# A lower bound from sets of anticommuting Pauli strings: the π electrons of the molecule BN(O)F with its O–H7 bond stretched to 1.55 Å

The molecule BFH₃NO (SMILES BN(O)F), with its O–H7 bond stretched from 0.97 to 1.55 Å. Bond lengths in Å: B–N 1.36. We keep 4 electrons in 3 atom-centred combinations of RHF/cc-pVDZ orbitals, and freeze the other 28. They are 1 = p(B), 2 = p(N), 3 = p(F). Only the Coulomb integrals (pp|qq) are kept, and the mean field of the others is included in h.

H = Σ h_pq E_pq + ½ Σ (pq|rs) (E_pq E_rs − δ_qr E_ps), where E_pq = a†_p↑ a_q↑ + a†_p↓ a_q↓. It is defined by these rounded integrals, in units of 10 millihartree, with h_pq = h_qp and (pq|rs) = (qp|rs) = (rs|pq). Any others are zero.
h11 = −94, h22 = −179, h33 = −219, h12 = −14, h23 = −9
(11|11) = 49, (11|22) = 32, (11|33) = 20, (22|22) = 72, (22|33) = 33, (33|33) = 91

Proved bounds are rounded outwards, and the gaps between them come from the printed numbers. Means, estimates and other approximate numbers below are rounded one at a time, so a list of them can miss its exact total in the last digit, and one that shows as zero may just be small. The bounds and gains that are used to compare choices come from unrounded coefficients, so a proof with rounded ones can differ from them. Choices that are combined are tuned again together, so their gains do not simply add.

The aim is to bound the lowest energy E with two up and two down electrons from below, mainly by using which terms of H anticommute.

## Pauli strings

Give each spin orbital a qubit, and write a string as its 3 up qubits, a dot and its 3 down qubits. The Jordan–Wigner mapping turns an occupation into (1 − Z)/2, and a hop a†_p a_q + a†_q a_p into (XZ…ZX + YZ…ZY)/2, running from p to q. With fixed numbers of up and down electrons, exchanging X and Y in a half that has an even number of each, as all of ours do, leaves a string's mean unchanged, and so does exchanging the two halves, in a ground state that is even or odd under reversing all spins. So we may add up the coefficients of such equivalent strings, and later use whichever of them is convenient. Then E is the mean, in that ground state, of
−354 + 17.5 ZII·III + 78 IZI·III + 120.5 IIZ·III + 16 ZZI·III + 10 ZIZ·III + 12.25 ZII·ZII + 16 ZII·IZI + 10 ZII·IIZ + 16.5 IZZ·III + 18 IZI·IZI + 16.5 IZI·IIZ + 22.75 IIZ·IIZ − 28 XXI·III − 18 IXX·III

Each string P has P² = 1, so 1 ± P = (1 ± P)²/2 is a square. Bounding every string by itself gives E ≥ −354 − 400 = −754.

## A trial state

H is small enough to diagonalize numerically, so we use the ground state and its energy to choose a short trial state, allowing up to nine configurations and 36 determinants in all. For an upper bound, mix these configurations, where |↑↓2⟩ means a†_1↑ a†_2↓ a†_3↑ a†_3↓ acting on the vacuum, and so on:
φ1 = |022⟩
φ2 = |↑↓2⟩ − |↓↑2⟩
φ3 = |202⟩
φ4 = |↑2↓⟩ − |↓2↑⟩
The determinant |022⟩ has the energy −2·179 − 2·219 + 72 + 91 + 4·33 = −501. By the Slater–Condon rules, the lower triangle of ⟨φi|H + 501|φj⟩ is
φ1: 0
φ2: −28, 38
φ3: 0, −28, 95
φ4: 0, 18, 0, 104
Take ψ = 50 φ1 + 25 φ2 + 6 φ3 − 3 φ4. Then ⟨ψ|H + 501|ψ⟩ = −52994 and ⟨ψ|ψ⟩ = 3804, so E ≤ −501 − 52994/3804 ≤ −514.93.

## Using the numbers of electrons

A term c P wastes |c| + c ⟨P⟩, which we work out, like the later slacks and sums of squares, from unrounded means. In ψ, the strings with only Z waste about 214.4, and the others waste 24.7. But the numbers of electrons are fixed, so
M↑ = 1 + ZII·III + IZI·III + IIZ·III
is zero. So we can add ½ (M B + B M) for any B, which is the product M B without the pairs of strings that anticommute. Each string in B adds its coefficient to all its products with a single Z, so it can reduce several of them at once. We can also subtract a product (1 ± P)(1 ± P′) of commuting strings, which is a square, and wastes little if one factor nearly vanishes in ψ. We let B have a constant, each single Z and each hop with a nonzero (pq|rr), and allow every product in which P and P′ are single Z, or are ZZ that share a Z. We expect good multiples to cancel the strings whose signs are wrong for ψ, and to leave large ones with the right sign, as the next step will need those. To find the multiples, we don't use ψ, but look ahead, and tune them for a high bound together with sets of anticommuting strings of any size, with a small penalty on the products. We keep those multiples throughout, though others may suit single strings or pairs better. With multiples that were tuned numerically, together with anticommuting sets, adding
M↑ (−27 − 0.75 ZII·III − 10.5 IZI·III − 6 IIZ·III − 4.75 III·ZII − 11.25 III·IZI − 5.25 III·IIZ)
and subtracting
7.5(1 − ZII·III)(1 − III·ZII) + 6.75(1 + IZI·III)(1 + III·IZI) + 17.5(1 + IIZ·III)(1 + III·IIZ)
leaves the constant −430 and these strings.

| string | coefficient | mean in ψ |
| --- | --- | --- |
| IZI·III | 15.75 | −0.65 |
| IIZ·III | 47.25 | −1.00 |
| ZZI·III | 4.75 | −1.00 |
| ZIZ·III | 3.25 | −0.65 |
| XXI·III | −28 | 0.74 |
| IXX·III | −18 | 0.04 |

The products waste about 0.5. Now the strings with only Z waste about 6.8 and the others 24.7, and bounding each by itself gives E ≥ −430 − 117 = −547.

## Pairs of anticommuting strings

Two strings anticommute when the number of places at which they have different letters, neither of them I, is odd. If all the strings in A = Σ c P anticommute with each other, their cross terms cancel and A² = Σ c². So for any r ≥ √(Σ c²), r + A ≥ (r + A)²/2r ≥ 0, and the whole set costs r in place of Σ |c|. We take r to be that root, rounded up. A small term x that joins a large term z then adds only about x²/2z. So we expect a string whose mean is small to do best with a partner that is large and already has the right sign. A large string can be divided among several sets, and it is best divided in proportion to the sizes of its partners.

Searching numerically through the seven inequivalent pairs for the best bound, and then dropping any that add little, gives these.

| set | r | slack in ψ |
| --- | --- | --- |
| 15.75 IZI·III − 23.2 XXI·III | 28.05 | 0.70 |
| 3.25 ZIZ·III − 4.8 XXI·III | 5.8 | 0.15 |
| 47.25 IIZ·III − 18 IXX·III | 50.57 | 2.83 |

That leaves, outside any set,
4.75 ZZI·III
whose sizes add up to 4.75, with a slack of about 0.02 in ψ.
Hence E ≥ −430 − 28.05 − 5.8 − 50.57 − 4.75 = −519.17.

## Larger sets

The same square shows that the means of anticommuting strings obey the uncertainty relation Σ ⟨P⟩² ≤ 1. The bound above, with its best shares, would be reached if each string had the mean −c/r of its set, or ±1 outside any set. A larger set can help only if those means break the relation. Repeat the numerical search, with sets of any size. Its result includes two larger sets. The table has those. The last column is what each would add alone to the pairs' bound (computed, not proved).

| source | strings | means that reach the bound | their sum of squares | the same sum in ψ | gain |
| --- | --- | --- | --- | --- | --- |
| the search | IZI·III, XXI·III, IYY·III | −0.56, 0.83, 0.36 | 1.13 | 0.97 | 1.2 |
| the search | ZIZ·III, XXI·III, IYY·III | −0.56, 0.83, 0.36 | 1.13 | 0.97 | 0.4 |

In full, that search gives these sets.

| set | r | slack in ψ |
| --- | --- | --- |
| 47.25 IIZ·III − 10.5 IXX·III | 48.41 | 0.97 |
| 15.75 IZI·III − 23.2 XXI·III − 6.2 IYY·III | 28.72 | 1.12 |
| 3.25 ZIZ·III − 4.8 XXI·III − 1.3 IYY·III | 5.95 | 0.25 |

That leaves, outside any set,
4.75 ZZI·III
whose sizes add up to 4.75, with a slack of about 0.02 in ψ.
Hence E ≥ −430 − 48.41 − 28.72 − 5.95 − 4.75 = −517.83.

## Result

So −517.83 ≤ E ≤ −514.93 is proved for this Hamiltonian. The window is 2.90 wide (about 29 millihartree). Diagonalizing in floating point gives E ≈ −515.00, which isn't part of the proof.

# The same method for one Al–H σ bond and two empty orbitals of [CH₂=CH···H···AlH₂]⁺ with H1 2.37 Å from C2 and 1.56 Å from Al

The reacting complex [CH₂=CH···H···AlH₂]⁺, with H1 2.37 Å from C2 and 1.56 Å from Al, in a straight line. It lies in the xy plane. We keep 2 electrons in 4 atom-centred combinations of RHF/6-31G* orbitals, and freeze the other 28. They are 1 = s(H1), 2 = sp(Al→H1), 3 = p(C2), 4 = pz(Al). Only the Coulomb integrals (pp|qq) and the larger exchange integrals (pq|pq) are kept, and the mean field of the others is included in h. Off-diagonal elements of h that are smaller than 20 millihartree are dropped.

H = Σ h_pq E_pq + ½ Σ (pq|rs) (E_pq E_rs − δ_qr E_ps), where E_pq = a†_p↑ a_q↑ + a†_p↓ a_q↓. It is defined by these rounded integrals, in units of 10 millihartree, with h_pq = h_qp and (pq|rs) = (qp|rs) = (rs|pq). Any others are zero.
h11 = −105, h22 = −63, h33 = −61, h44 = −59, h12 = −27, h13 = −9
(11|11) = 74, (11|22) = 34, (11|33) = 25, (11|44) = 25, (22|22) = 35, (22|33) = 16, (22|44) = 30, (33|33) = 64, (33|44) = 14, (44|44) = 31
(24|24) = 3

The aim is to bound the lowest energy E with one up and one down electron from below, mainly by using which terms of H anticommute.

## Pauli strings

Give each spin orbital a qubit, and write a string as its 4 up qubits, a dot and its 4 down qubits. With fixed numbers of up and down electrons, exchanging X and Y in a half that has an even number of each, as all of ours do, leaves a string's mean unchanged, and so does exchanging the two halves, in a ground state that is even or odd under reversing all spins. So we may add up the coefficients of such equivalent strings, and later use whichever of them is convenient. Then E is the mean, in that ground state, of
−94.5 − 16 ZIII·IIII − 33 IZII·IIII − 26 IIZI·IIII − 24 IIIZ·IIII + 17 ZZII·IIII + 12.5 ZIZI·IIII + 12.5 ZIIZ·IIII + 18.5 ZIII·ZIII + 17 ZIII·IZII + 12.5 ZIII·IIZI + 12.5 ZIII·IIIZ + 8 IZZI·IIII + 13.5 IZIZ·IIII + 8.75 IZII·IZII + 8 IZII·IIZI + 15 IZII·IIIZ + 7 IIZZ·IIII + 16 IIZI·IIZI + 7 IIZI·IIIZ + 7.75 IIIZ·IIIZ − 54 XXII·IIII − 18 XZXI·IIII + 3 IXZX·IXZX

Bounding every string by itself gives E ≥ −94.5 − 367.5 = −462.

## A trial state

H is small enough to diagonalize numerically, so we use the ground state and its energy to choose a short trial state, allowing up to nine configurations and 36 determinants in all. For an upper bound, mix these configurations, where |↑↓00⟩ means a†_1↑ a†_2↓ acting on the vacuum, and so on:
φ1 = |↑↓00⟩ − |↓↑00⟩
φ2 = |2000⟩
φ3 = |0200⟩
φ4 = |↑0↓0⟩ − |↓0↑0⟩
φ5 = |0↑↓0⟩ − |0↓↑0⟩
The determinant |↑↓00⟩ has the energy −105 − 63 + 34 = −134. By the Slater–Condon rules, the lower triangle of ⟨φi|H + 134|φj⟩ is
φ1: 0
φ2: −54, −2
φ3: −54, 0, 43
φ4: 0, −18, 0, −14
φ5: −18, 0, 0, −54, 52
Take ψ = 16 φ1 + 20 φ2 + 9 φ3 + 7 φ4 + 4 φ5. Then ⟨ψ|H + 134|ψ⟩ = −57651 and ⟨ψ|ψ⟩ = 1123, so E ≤ −134 − 57651/1123 ≤ −185.33.

## Using the numbers of electrons

A term c P wastes |c| + c ⟨P⟩, which we work out, like the later slacks and sums of squares, from unrounded means. In ψ, the strings with only Z waste about 255.5, because they can't all take their best signs at once, and the others waste 21.1. But the numbers of electrons are fixed, so
M↑ = −2 + ZIII·IIII + IZII·IIII + IIZI·IIII + IIIZ·IIII
is zero. So we can add ½ (M B + B M) for any B, which is the product M B without the pairs of strings that anticommute. With multiples that were tuned numerically, together with anticommuting sets, adding
M↑ (−10.75 − 3 ZIII·IIII − 9.75 IZII·IIII − 2.5 IIZI·IIII − 4.5 IIIZ·IIII − 10.25 IIII·ZIII − 8.25 IIII·IZII − 4.25 IIII·IIZI − 7.25 IIII·IIIZ)
and subtracting
0.5(1 − IZII·IIII)(1 − IIII·IZII) + 11.75(1 − IIZI·IIII)(1 − IIII·IIZI) + 0.5(1 − IIIZ·IIII)(1 − IIII·IIIZ) + 0.75(1 + ZZII·IIII)(1 − ZIIZ·IIII) + 0.5(1 + ZZII·IIII)(1 + ZIII·ZIII) + 2.5(1 + ZZII·IIII)(1 − ZIII·IIZI) + 0.5(1 + ZZII·IIII)(1 − ZIII·IIIZ) + 0.5(1 + ZIZI·IIII)(1 + ZIII·ZIII) + 2(1 + ZIZI·IIII)(1 − ZIII·IZII) + 4.5(1 + ZIZI·IIII)(1 − ZIII·IIIZ)
leaves the constant −116.75 and these strings.

| string | coefficient | mean in ψ |
| --- | --- | --- |
| ZIII·IIII | −0.25 | −0.26 |
| IZII·IIII | −6.75 | 0.37 |
| IIZI·IIII | 0.25 | 0.88 |
| IIIZ·IIII | −10.25 | 1.00 |
| ZIIZ·IIII | 5.75 | −0.26 |
| ZIII·ZIII | 7.25 | −0.09 |
| IZZI·IIII | −4.25 | 0.26 |
| XXII·IIII | −54 | 0.88 |
| XZXI·IIII | −18 | 0.36 |
| IXZX·IXZX | 3 | 0.00 |

The products waste about 0.9. Now the strings with only Z waste about 19.1 and the others 21.1, and bounding each by itself gives E ≥ −116.75 − 109.75 = −226.5.

## Pairs of anticommuting strings

Searching numerically through the 16 inequivalent pairs for the best bound, and then dropping any that add little, gives these.

| set | r | slack in ψ |
| --- | --- | --- |
| −6.75 IZII·IIII − 8.7 XXII·IIII | 11.02 | 0.89 |
| 5.75 ZIIZ·IIII − 7.4 XXII·IIII | 9.38 | 1.43 |
| 7.25 ZIII·ZIII − 9.3 XXII·IIII | 11.8 | 3.02 |
| −4.25 IZZI·IIII − 5.5 XXII·IIII | 6.96 | 1.05 |
| −23.1 XXII·IIII − 18 XZXI·IIII | 29.29 | 2.51 |
| −10.25 IIIZ·IIII + 3 IXZX·IXZX | 10.69 | 0.44 |

That leaves, outside any set,
−0.25 ZIII·IIII + 0.25 IIZI·IIII
whose sizes add up to 0.5, with a slack of about 0.78 in ψ.
Hence E ≥ −116.75 − 11.02 − 9.38 − 11.8 − 6.96 − 29.29 − 10.69 − 0.5 = −196.39.

## Larger sets

Repeat the numerical search, with sets of any size. Its result includes four larger sets. The table has the three with the largest r, and for comparison four random sets, cut to their three largest strings. The last column is what each would add alone to the pairs' bound (computed, not proved).

| source | strings | means that reach the bound | their sum of squares | the same sum in ψ | gain |
| --- | --- | --- | --- | --- | --- |
| the search | ZIII·ZIII, XXII·IIII, XZXI·IIII | −0.61, 0.79, 0.61 | 1.38 | 0.91 | 3.4 |
| the search | ZIIZ·IIII, XXII·IIII, XZXI·IIII | −0.61, 0.79, 0.61 | 1.38 | 0.97 | 2.9 |
| the search | IZII·IIII, XXII·IIII, IYZY·IXZX | 0.61, 0.79, −0.28 | 1.08 | 0.91 | 0.2 |
| random | ZIII·IIII, XXII·IIII, XZXI·IIII | 1.00, 0.79, 0.61 | 2.00 | 0.97 | 0.2 |
| random | ZIIZ·IIII, XXII·IIII, IYZY·IXZX | −0.61, 0.79, −0.28 | 1.08 | 0.83 | 0.2 |
| random | IZZI·IIII, XXII·IIII, XZXI·IIII | 0.61, 0.79, 0.61 | 1.38 | 0.97 | 2.2 |
| random | IZZI·IIII, XXII·IIII, IYZY·IXZX | 0.61, 0.79, −0.28 | 1.08 | 0.83 | 0.2 |

In full, that search gives these sets.

| set | r | slack in ψ |
| --- | --- | --- |
| 5.75 ZIIZ·IIII − 13.9 XXII·IIII − 6 XZXI·IIII | 16.2 | 0.37 |
| 7.25 ZIII·ZIII − 17.5 XXII·IIII − 7.6 XZXI·IIII | 20.42 | 1.70 |
| −4.25 IZZI·IIII − 10.3 XXII·IIII − 4.4 XZXI·IIII | 11.98 | 0.27 |
| −6.75 IZII·IIII − 12.3 XXII·IIII + 3 IYZY·IXZX | 14.35 | 1.07 |

That leaves, outside any set,
−0.25 ZIII·IIII + 0.25 IIZI·IIII − 10.25 IIIZ·IIII
whose sizes add up to 10.75, with a slack of about 0.78 in ψ.
Hence E ≥ −116.75 − 16.2 − 20.42 − 11.98 − 14.35 − 10.75 = −190.45.

## Result

So −190.45 ≤ E ≤ −185.33 is proved for this Hamiltonian. The window is 5.12 wide (about 51 millihartree). Diagonalizing in floating point gives E ≈ −185.47, which isn't part of the proof.

# The same method for 4 electrons in 3 orbitals of nitrous oxide with its N1–N2 bond stretched to 1.55 Å

Nitrous oxide (N₂O, SMILES [N-]=[N+]=O, with its heavy atoms numbered from the left), with its N1–N2 bond stretched from 1.11 to 1.55 Å. Bond lengths in Å: N2–O 1.15. We keep 4 electrons in 3 localized RHF/6-31G orbitals, and freeze the other 18. Filled in the mean field: 1 = π(N2–O), 2 = π(N1–N2). Empty: 3 = π*(N1–N2–O). Only the repulsion integrals that round to at least 20 millihartree in size are kept, and the mean field of the others is included in h.

H = Σ h_pq E_pq + ½ Σ (pq|rs) (E_pq E_rs − δ_qr E_ps), where E_pq = a†_p↑ a_q↑ + a†_p↓ a_q↓. It is defined by these rounded integrals, in units of 10 millihartree, with h_pq = h_qp and (pq|rs) = (qp|rs) = (rs|pq). Any others are zero.
h11 = −190, h22 = −154, h33 = −150, h12 = −13, h13 = −1, h23 = 13
(11|11) = 64, (11|22) = 29, (11|33) = 46, (22|22) = 50, (22|33) = 44, (33|33) = 51
(12|12) = 3, (13|13) = 13, (23|23) = 15
(11|13) = 13, (11|23) = −11, (22|13) = −9, (22|23) = 6, (33|12) = 3, (33|13) = −4, (33|23) = −6
(12|13) = −3, (12|23) = −6

The aim is to bound the lowest energy E with two up and two down electrons from below, mainly by using which terms of H anticommute.

## Pauli strings

Give each spin orbital a qubit, and write a string as its 3 up qubits, a dot and its 3 down qubits. With fixed numbers of up and down electrons, exchanging X and Y in a half that has an even number of each, as all of ours do, leaves a string's mean unchanged, and so does exchanging the two halves, in a ground state that is even or odd under reversing all spins. So we may add up the coefficients of such equivalent strings, and later use whichever of them is convenient. Then E is the mean, in that ground state, of
−349.25 + 91 ZII·III + 65 IZI·III + 48.5 IIZ·III + 13 ZZI·III + 16.5 ZIZ·III + 16 ZII·ZII + 14.5 ZII·IZI + 23 ZII·IIZ + 14.5 IZZ·III + 12.5 IZI·IZI + 22 IZI·IIZ + 12.75 IIZ·IIZ − 20 XXI·III − 3 XXZ·III − 3 XXI·IIZ + 3 XIX·III − 5 XZX·III − 13 XZX·ZII + 9 XZX·IZI + 4 XZX·IIZ + 7 IXX·III + 8 ZXX·III + 11 IXX·ZII − 6 IXX·IZI + 6 IXX·IIZ + 3 XXI·XXI − 6 XXI·XZX − 12 XXI·IXX + 13 XZX·XZX + 15 IXX·IXX

Bounding every string by itself gives E ≥ −349.25 − 496.25 = −845.5.

## A trial state

H is small enough to diagonalize numerically, so we use the ground state and its energy to choose a short trial state, allowing up to nine configurations and 36 determinants in all. For an upper bound, mix these configurations, where |2↑↓⟩ means a†_1↑ a†_1↓ a†_2↑ a†_3↓ acting on the vacuum, and so on:
φ1 = |220⟩
φ2 = |202⟩
φ3 = |022⟩
φ4 = |2↑↓⟩ − |2↓↑⟩
φ5 = |↑↓2⟩ − |↓↑2⟩
The determinant |220⟩ has the energy −2·190 − 2·154 + 64 + 50 + 4·29 − 2·3 = −464. By the Slater–Condon rules, the lower triangle of ⟨φi|H + 464|φj⟩ is
φ1: 0
φ2: 15, 57
φ3: 13, 3, 103
φ4: 0, −24, 6, 74
φ5: 0, −14, −14, −22, 110
Take ψ = 50 φ1 − 14 φ2 − 6 φ3 − 4 φ4 − 3 φ5. Then ⟨ψ|H + 464|ψ⟩ = −15850 and ⟨ψ|ψ⟩ = 2782, so E ≤ −464 − 15850/2782 ≤ −469.69.

## Using the numbers of electrons

A term c P wastes |c| + c ⟨P⟩, which we work out, like the later slacks and sums of squares, from unrounded means. In ψ, the strings with only Z waste about 240.4, and the others waste 135.4. But the numbers of electrons are fixed, so
M↑ = 1 + ZII·III + IZI·III + IIZ·III
is zero. So we can add ½ (M B + B M) for any B, which is the product M B without the pairs of strings that anticommute. With multiples that were tuned numerically, together with anticommuting sets, adding
M↑ (−42.5 − 9.5 ZII·III − 3.5 IZI·III − 3.5 IIZ·III − 14.5 III·ZII − 12.5 III·IZI − 8.5 III·IIZ + 3 XXI·III − IXX·III + 1.25 III·XZX − 6 III·IXX)
and subtracting
1.5(1 + ZII·III)(1 + III·ZII) + 3(1 − IIZ·III)(1 − III·IIZ) + (1 + IZZ·III)(1 + IZI·IIZ)
leaves the constant −413.75 and these strings.

| string | coefficient | mean in ψ |
| --- | --- | --- |
| ZII·III | 21.5 | −0.97 |
| IZI·III | 6.5 | −0.84 |
| ZIZ·III | 3.5 | −0.84 |
| ZII·IZI | −12.5 | 0.82 |
| IZZ·III | 6.5 | −0.97 |
| IIZ·IIZ | 0.25 | 0.98 |
| XXI·III | −17 | 0.04 |
| XXI·IIZ | −3 | −0.04 |
| XIX·III | 3 | 0.01 |
| XZX·III | −3.75 | −0.01 |
| XZX·ZII | −11.75 | 0.01 |
| XZX·IZI | 10.25 | −0.01 |
| XZX·IIZ | 5.25 | 0.01 |
| ZXX·III | 7 | 0.10 |
| IXX·ZII | 5 | 0.10 |
| IXX·IZI | −12 | 0.18 |
| XXI·XXI | 3 | 0.07 |
| XXI·XZX | −6 | −0.02 |
| XXI·IXX | −12 | 0.01 |
| XZX·XZX | 13 | −0.22 |
| IXX·IXX | 15 | −0.49 |

The products waste about 1.2. Now the strings with only Z waste about 5.2 and the others 115.4, and bounding each by itself gives E ≥ −413.75 − 177.75 = −591.5.

## Pairs of anticommuting strings

Searching numerically through the 158 inequivalent pairs for the best bound, and then dropping any that add little, gives these.

| set | r | slack in ψ |
| --- | --- | --- |
| −3 XXI·IIZ + 3 YIY·III | 4.25 | 4.41 |
| −4.6 XXI·III − 3.75 XZX·III | 5.94 | 5.77 |
| 11 ZII·III − 11.75 XZX·ZII | 16.1 | 5.35 |
| −12.4 XXI·III + 10.25 XZX·IZI | 16.09 | 15.47 |
| 4.9 ZII·III + 5.25 XZX·IIZ | 7.19 | 2.49 |
| 6.5 IZI·III + 7 ZXX·III | 9.56 | 4.82 |
| −5.3 IYY·IZI + 5 ZII·IXX | 7.29 | 6.83 |
| −6 XXI·XZX − 5.7 XXI·IXX | 8.28 | 8.33 |
| 5.6 ZII·III + 6 XZX·XZX | 8.21 | 1.50 |
| 6.5 IZZ·III + 7 XZX·XZX | 9.56 | 1.76 |
| −6.7 IYY·IZI − 6.3 IYY·XXI | 9.2 | 7.91 |
| 3.5 ZIZ·III + 3.3 IYY·IYY | 4.82 | 0.25 |
| −12.5 ZII·IZI + 11.7 IYY·IYY | 17.13 | 1.11 |

That leaves, outside any set,
0.25 IIZ·IIZ + 3 XXI·XXI
whose sizes add up to 3.25, with a slack of about 3.69 in ψ.
Hence E ≥ −413.75 − 4.25 − 5.94 − 16.1 − 16.09 − 7.19 − 9.56 − 7.29 − 8.28 − 8.21 − 9.56 − 9.2 − 4.82 − 17.13 − 3.25 = −540.62.

## Larger sets

Repeat the numerical search, with sets of any size. Its result includes eight larger sets. The table has the three with the largest r, and for comparison four random sets, cut to their three largest strings. The last column is what each would add alone to the pairs' bound (computed, not proved).

| source | strings | means that reach the bound | their sum of squares | the same sum in ψ | gain |
| --- | --- | --- | --- | --- | --- |
| the search | ZII·III, XXI·III, XZX·ZII, XZX·XXI, XZX·XZX | −0.68, 0.77, 0.73, 0.73, −0.73 | 2.66 | 0.99 | 11.6 |
| the search | ZII·IZI, XXI·III, XZX·IZI, IZI·IXX, IYY·XXI, IYY·IYY | 0.73, 0.77, −0.64, 0.73, 0.69, −0.68 | 3.00 | 0.95 | 19.5 |
| the search | ZII·IZI, XZX·IIZ, IIZ·XXI, III·ZXX, XZX·YZY, IXX·XXI | 0.73, −0.73, 0.71, −0.73, −0.73, 0.69 | 3.11 | 0.73 | 6.1 |
| random | ZII·IZI, IYY·YYI, IYY·IXX | 0.73, 0.69, −0.68 | 1.47 | 0.92 | 2.9 |
| random | IZZ·III, XXI·III, XZX·IZI | −0.68, 0.77, −0.64 | 1.47 | 0.94 | 2.9 |
| random | XXI·III, IZI·XZX, IZI·IXX | 0.77, −0.64, 0.73 | 1.53 | 0.04 | 3.2 |
| random | XZX·ZII, ZYY·III, IZI·XZX | 0.73, −0.73, −0.64 | 1.48 | 0.01 | 0.7 |

In full, that search gives these sets.

| set | r | slack in ψ |
| --- | --- | --- |
| 6.5 IZZ·III − 2 XXI·III + 3 YIY·III | 7.44 | 1.09 |
| 4.9 ZII·III − 1.7 XXI·III − 3.75 XZX·III | 6.41 | 1.63 |
| 16.6 ZII·III − 5.7 XXI·III − 8.85 XZX·ZII − 6 XZX·XXI + 7.1 XZX·XZX | 21.75 | 3.94 |
| −3.9 ZII·IZI + 5.25 XZX·IIZ − 3 IIZ·XXI + 7 III·ZXX + 3.6 XZX·YZY − 2.2 IXX·XXI | 10.89 | 7.79 |
| −2.6 ZII·IZI − 1.9 XXI·III − 2.9 XZX·ZII + 5 ZII·IXX + 2.3 XZX·YZY − 1.5 IYY·YYI | 7.17 | 4.94 |
| 6.5 IZI·III − 3.7 IXX·IZI + 3 XXI·XXI − 2 XXI·IYY − 2 IYY·YYI + 4.7 IYY·IXX | 9.75 | 1.46 |
| 3.5 ZIZ·III − 1.3 XXI·III − 1.9 IYY·IZI − IYY·XXI + 2.4 IYY·IYY | 4.94 | 0.40 |
| −6 ZII·IZI − 4.4 XXI·III + 10.25 XZX·IZI − 6.4 IZI·IXX − 3.3 IYY·XXI + 7.9 IYY·IYY | 16.58 | 6.28 |

That leaves, outside any set,
0.25 IIZ·IIZ
whose sizes add up to 0.25, with a slack of about 0.49 in ψ.
Hence E ≥ −413.75 − 7.44 − 6.41 − 21.75 − 10.89 − 7.17 − 9.75 − 4.94 − 16.58 − 0.25 = −498.93.

## Result

So −498.93 ≤ E ≤ −469.69 is proved for this Hamiltonian. The window is 29.24 wide (about 292 millihartree). Diagonalizing in floating point gives E ≈ −469.70, which isn't part of the proof.